The three lowest ¹D levels of He, with the nucleus screened at κ = 0.002

Two electrons move in continuous space around a fixed nucleus of charge 2. In atomic units,
H = p₁²/2 + p₂²/2 − 2exp(−0.002r₁)/r₁ − 2exp(−0.002r₂)/r₂ + 1/r₁₂.
The ¹D sector has L = 2, even parity and symmetry in the positions of 1 and 2. Its continuum starts at E∞, the screened 1s energy of He⁺. Enclose its lowest levels E₁ ≤ E₂ ≤ E₃, relative to the binding energies Bₖ = E∞ − Eₖ, taking the bound on E₄ from a homotopy.

Bounds and the final ranges are rounded outwards (lower ends down, upper ends up), but Ritz values along the path to the nearest. Gaps, shortfalls and margins come from the printed numbers, unless stated otherwise.

The start. Dropping 1/r₁₂ leaves H(0), two electrons in −2exp(−0.002r)/r. Counting nodes in interval arithmetic gives −1.996002999 ≤ E∞ ≤ −1.996002997. Every other orbital lies above −0.50, and twice that exceeds E∞, so below E∞ one electron stays in 1s. Screening raises a level by between 0 and 0.004:
orbital | Coulomb | screened ≥ | Coulomb + 0.004
3d | −0.222222 | −0.218244 | −0.218222
4d | −0.125000 | −0.121042 | −0.121000
5d | −0.080000 | −0.076069 | −0.076000
6d | −0.055556 | −0.051656 | −0.051556
7d | −0.040816 | −0.036955 | −0.036816
8d | −0.031250 | −0.027431 | −0.027250
9d | −0.024691 | −0.020919 | −0.020691
10d | −0.020000 | −0.016280 | −0.016000
11d | −0.016529 | −0.012866 | −0.012529
12d | −0.013889 | −0.010287 | −0.009889
13d | −0.011834 | −0.008296 | −0.007834
Adding E∞, the lowest ¹D levels of H(0) are at least −2.21425 (1s3d), −2.11705 (1s4d), −2.07208 (1s5d), −2.04766 (1s6d), −2.03296 (1s7d), −2.02344 (1s8d), −2.01693 (1s9d), −2.01229 (1s10d), −2.00887 (1s11d), −2.00629 (1s12d) and −2.00430 (1s13d).

The homotopy. H(t) = H(0) + t/r₁₂ increases with t, so a lower bound on a level holds for all later t. Each step picks a t at which level j is still under the known bound ρ on level j + 1, and bounds level j by Temple's inequality, Eⱼ ≥ ⟨H⟩ − σ²/(ρ − ⟨H⟩), for a function of 183 terms with variance σ². It starts from H(0)'s level 11, and rounds each bound down:
t | known | ⟨H(t)⟩ | σ² | new
0.14 | E₁₁ ≥ −2.0043 | −2.004439 | 1.08e-8 | E₁₀ ≥ −2.00452
0.275 | E₁₀ ≥ −2.00452 | −2.004685 | 3.34e-8 | E₉ ≥ −2.00489
0.4 | E₉ ≥ −2.00489 | −2.005149 | 5.92e-8 | E₈ ≥ −2.00538
0.53 | E₈ ≥ −2.00538 | −2.005649 | 8.59e-8 | E₇ ≥ −2.00597
0.66 | E₇ ≥ −2.00597 | −2.006300 | 1.10e-7 | E₆ ≥ −2.00664
0.795 | E₆ ≥ −2.00664 | −2.007051 | 1.30e-7 | E₅ ≥ −2.00737
0.94 | E₅ ≥ −2.00737 | −2.007804 | 1.38e-7 | E₄ ≥ −2.00813
So the index falls from 11 to 4, and that level's Ritz value at t = 1 is −2.00610.

The lowest Ritz values along the path, in the homotopy's space of 183 terms:
t | E₁ | E₂ | E₃ | E₄ | E₅
0 | −2.21425 | −2.11704 | −2.07207 | −2.04766 | −2.03296
0.25 | −2.16217 | −2.08775 | −2.05333 | −2.03465 | −2.02341
0.5 | −2.11708 | −2.06239 | −2.03710 | −2.02339 | −2.01515
0.75 | −2.07892 | −2.04093 | −2.02338 | −2.01387 | −2.00817
1 | −2.04767 | −2.02337 | −2.01215 | −2.00610 | −2.00248

Temple and Lehmann. Take the bound on E₄ as ρ = −2.00813. No level lies between E₃ and ρ, so (H − E₃)(H + 2.00813) ≥ 0. Any ψ with ⟨H⟩ < −2.00813 and variance σ² then gives E₃ ≥ ⟨H⟩ − σ²/(−2.00813 − ⟨H⟩). Temple's bound uses the third Rayleigh–Ritz function, and Lehmann's the function that maximizes the right-hand side, among
ψ = [w₂²P(Ω) + w₁w₂P(Ω − 2) + w₁²P(Ω − 4)] exp(−2r₁ − 0.2r₂) + [w₂²P(Ω − 2) + w₁w₂P(Ω − 3)] exp(−2r₁ − 2r₂) + (1 ↔ 2),
where wⱼ = xⱼ + iyⱼ, and each P(n) is any polynomial of degree n in r₁, r₂, r₁₂ (absent for n < 0). The table gives the Ritz upper bound, that function's variance, the two lower bounds, and the gap from Lehmann to Ritz.
Ω | terms | Ritz | σ² | Temple | Lehmann | gap/B₃ | seconds
1 | 4 | −0.030 | 1.34 | – | – | – | 0.06
2 | 12 | −2.0121 | 4.51e-5 | −2.024 | −2.0188 | 0.41 | 0.2
3 | 29 | −2.01214 | 2.94e-5 | −2.0195 | −2.0149 | 0.17 | 0.5
4 | 59 | −2.01215 | 1.31e-5 | −2.0155 | −2.0135 | 0.084 | 1
5 | 107 | −2.01215 | 4.08e-6 | −2.0132 | −2.01268 | 0.033 | 2
6 | 177 | −2.01215 | 9.83e-7 | −2.01240 | −2.01229 | 0.0087 | 5
Up to Ω = 1 the Ritz value exceeds −2.00813, so no lower bound is given. Interval arithmetic certifies −2.01229 ≤ E₃ ≤ −2.01215, and the upper bound gives the scale B₃ ≈ 0.01615.

A certificate of 10 terms:
ψ = (1 − 0.077r₂ + 0.0049r₁₂ − 0.0037r₂² − 0.00051r₂r₁₂ + 0.00021r₂³ + 0.000012r₂²r₁₂) w₂² exp(−2r₁ − 0.2r₂) + (−r₂ − 0.47r₁ + 1.5r₁₂) w₂² exp(−2r₁ − 2r₂) + (1 ↔ 2)
has ⟨H⟩ ≈ −2.01185 and σ² ≈ 1.22e-5. Subtracting 1.22e-5/0.00372 gives E₃ ≥ −2.0152, which is 0.19 B₃ short of the upper bound. Refitting without each term in turn, with unrounded coefficients, multiplies the shortfall by 1.4, 1.1, 1.1, 1.1, 1.1, 1.7, 1.1, 1.0, 1.0, 1.1.

Where the slack in E₃ is. By quadrature, each range of the larger distance holds these shares of the Ritz function's probability and variance:
max(r₁, r₂) | probability at Ω = 5 | σ² at Ω = 2 | σ² at Ω = 5
below 0.2 | < 0.1% | < 0.1% | < 0.1%
0.2 to 3 | 0.2% | 53.0% | 53.6%
3 to 30 | 25.2% | 45.2% | 35.8%
30 to 90 | 74.6% | 1.8% | 10.6%
above 90 | < 0.1% | < 0.1% | < 0.1%

Level 2. The lower bound on E₃, rounded down, now serves as ρ = −2.0123, with
ψ = [w₂²P(Ω) + w₁w₂P(Ω − 2) + w₁²P(Ω − 4)] exp(−2r₁ − 0.19r₂) + [w₂²P(Ω − 2) + w₁w₂P(Ω − 3)] exp(−2r₁ − 2r₂) + (1 ↔ 2).
Ω | terms | Ritz | σ² | Temple | Lehmann | gap/B₂ | seconds
1 | 4 | −2.0207 | 4.76e-5 | −2.0264 | −2.0252 | 0.16 | 0.05
2 | 12 | −2.02277 | 6.22e-5 | −2.0288 | −2.0239 | 0.041 | 0.2
3 | 29 | −2.02327 | 5.40e-5 | −2.0282 | −2.02372 | 0.016 | 0.4
4 | 59 | −2.02335 | 2.57e-5 | −2.0257 | −2.02360 | 0.0091 | 0.9
5 | 107 | −2.02336 | 8.36e-6 | −2.02412 | −2.02353 | 0.0062 | 2
6 | 177 | −2.023365 | 2.15e-6 | −2.02356 | −2.023442 | 0.0028 | 5
So −2.023442 ≤ E₂ ≤ −2.023365, and the upper bound gives the scale B₂ ≈ 0.02736.

A certificate of 9 terms:
ψ = (r₂ + 0.018r₁₂ − 0.054r₂² − 0.019r₁r₂ + 0.019r₁r₁₂ − 0.00052r₁₂² − 0.00073r₂³ + 0.0011r₁r₂² − 0.0011r₁r₂r₁₂) w₂² exp(−2r₁ − 0.19r₂) + (1 ↔ 2)
has ⟨H⟩ ≈ −2.016815 and σ² ≈ 3.13e-5. Subtracting 3.13e-5/0.004515 gives E₂ ≥ −2.02375, which is 0.014 B₂ short of the upper bound. Refitted without each term in turn, the shortfall grows by factors of 4.1, 1.1, 1.8, 1.1, 1.1, 1.1, 1.2, 1.1, 1.1.

What mattered for E₂. With the space at Ω = 5 restricted in one way at a time, the unrounded bounds lie this far from the unrounded Ritz value at Ω = 6, in units of B₂:
restriction | terms | Ritz above | Lehmann below
full space | 107 | 5.9e-5 | 0.0060
without exp(−2r₁ − 2r₂) | 80 | 4.6e-4 | 0.0085
no r₁₂ in P | 48 | 6.8e-4 | 0.011
even powers of r₁₂ in P | 68 | 2.4e-4 | 0.0088
P linear in r₁₂ | 78 | 6.4e-5 | 0.0064
P quadratic in r₁₂ | 95 | 5.9e-5 | 0.0060
only the factor w₂² | 76 | 1.1e-4 | 0.0069

Level 1. The lower bound on E₂, rounded down, now serves as ρ = −2.0235, with
ψ = [w₂²P(Ω) + w₁w₂P(Ω − 2) + w₁²P(Ω − 4)] exp(−2r₁ − 0.56r₂) + [w₂²P(Ω − 2) + w₁w₂P(Ω − 3)] exp(−2r₁ − 2r₂) + (1 ↔ 2).
Ω | terms | Ritz | σ² | Temple | Lehmann | gap/B₁ | seconds
0 | 1 | −2.021 | 0.00492 | – | – | – | 0.03
1 | 4 | −2.0428 | 7.95e-4 | −2.084 | −2.070 | 0.53 | 0.05
2 | 12 | −2.0467 | 3.25e-4 | −2.061 | −2.0504 | 0.072 | 0.2
3 | 29 | −2.04753 | 7.78e-5 | −2.0508 | −2.04805 | 0.010 | 0.4
4 | 59 | −2.047651 | 1.27e-5 | −2.04818 | −2.047694 | 8.3e-4 | 1
5 | 107 | −2.0476640 | 1.50e-6 | −2.047727 | −2.0476675 | 6.8e-5 | 2
6 | 177 | −2.04766523 | 1.50e-7 | −2.0476715 | −2.04766551 | 5.4e-6 | 5
Up to Ω = 0 the Ritz value exceeds −2.0235, so no lower bound is given. At Ω = 2, by the unrounded values, Lehmann gives up about 5.5e-4 in ⟨H⟩ to cut σ² from 3.25e-4 to 9.46e-5. So −2.04766551 ≤ E₁ ≤ −2.04766523, and the upper bound gives the scale B₁ ≈ 0.05166.

A certificate of 8 terms:
ψ = (1 + 0.35r₂ + 0.037r₁₂ − 0.086r₁r₂ + 0.085r₁r₁₂ + 0.0067r₂³ + 0.0074r₁r₂r₁₂ − 0.0074r₁r₁₂²) w₂² exp(−2r₁ − 0.56r₂) + (1 ↔ 2)
has ⟨H⟩ ≈ −2.04720 and σ² ≈ 5.08e-5. Subtracting 5.08e-5/0.0237 gives E₁ ≥ −2.0494, which is 0.034 B₁ short of the upper bound. Refitted without each term in turn, the shortfall grows by factors of 3.7, 3.4, 1.8, 2.0, 2.0, 10, 1.4, 1.4.

Uncertified moments of three trial functions for E₁, where a cusp is the mean logarithmic slope of ψ at contact:
function | Ritz, Ω = 2 | Lehmann, Ω = 2 | Ritz, Ω = 6
⟨r₁⟩ = ⟨r₂⟩ | 5.181 | 4.903 | 5.618
⟨r₁₂⟩ | 9.647 | 9.092 | 10.52
⟨1/r₁₂⟩ | 0.1180 | 0.1250 | 0.1112
cusp in r₁ (Kato's value: −2) | −1.999 | −2.000 | −2.000

What the starting level buys:
start at t = 0 | steps in t | E₄ ≥ | margin over E₃'s upper bound, in B₃
E₄ ≥ −2.04766 | none | −2.04766 | too low
E₅ ≥ −2.03296 | 0.275 | −2.03389 | too low
E₆ ≥ −2.02344 | 0.24, 0.47 | −2.02522 | too low
E₇ ≥ −2.01693 | 0.21, 0.41, 0.615 | −2.0194 | too low
E₈ ≥ −2.01229 | 0.19, 0.365, 0.545, 0.725 | −2.01524 | too low
E₉ ≥ −2.00887 | 0.17, 0.33, 0.49, 0.65, 0.815 | −2.0122 | too low
E₁₀ ≥ −2.00629 | 0.155, 0.3, 0.44, 0.585, 0.73, 0.885 | −2.00988 | 0.14
E₁₁ ≥ −2.0043 | 0.14, 0.275, 0.4, 0.53, 0.66, 0.795, 0.94 | −2.00813 | 0.25

What follows. One unit of energy is about 27.211 eV, and the approximate values come from the lower ends. The last 2 columns show how far each lower bound falls short of the best upper one, divided by that level's scale.
k | Bₖ | ≈ Bₖ in eV | H(0) | Lehmann
1 | 0.05166223 to 0.05166252 | 1.41 | 3.2 | 5.4e-6
2 | 0.027362 to 0.027440 | 0.745 | 3.4 | 0.0028
3 | 0.01614 to 0.01629 | 0.439 | 3.7 | 0.0087
The fourth ¹D level is bound by at most 0.013.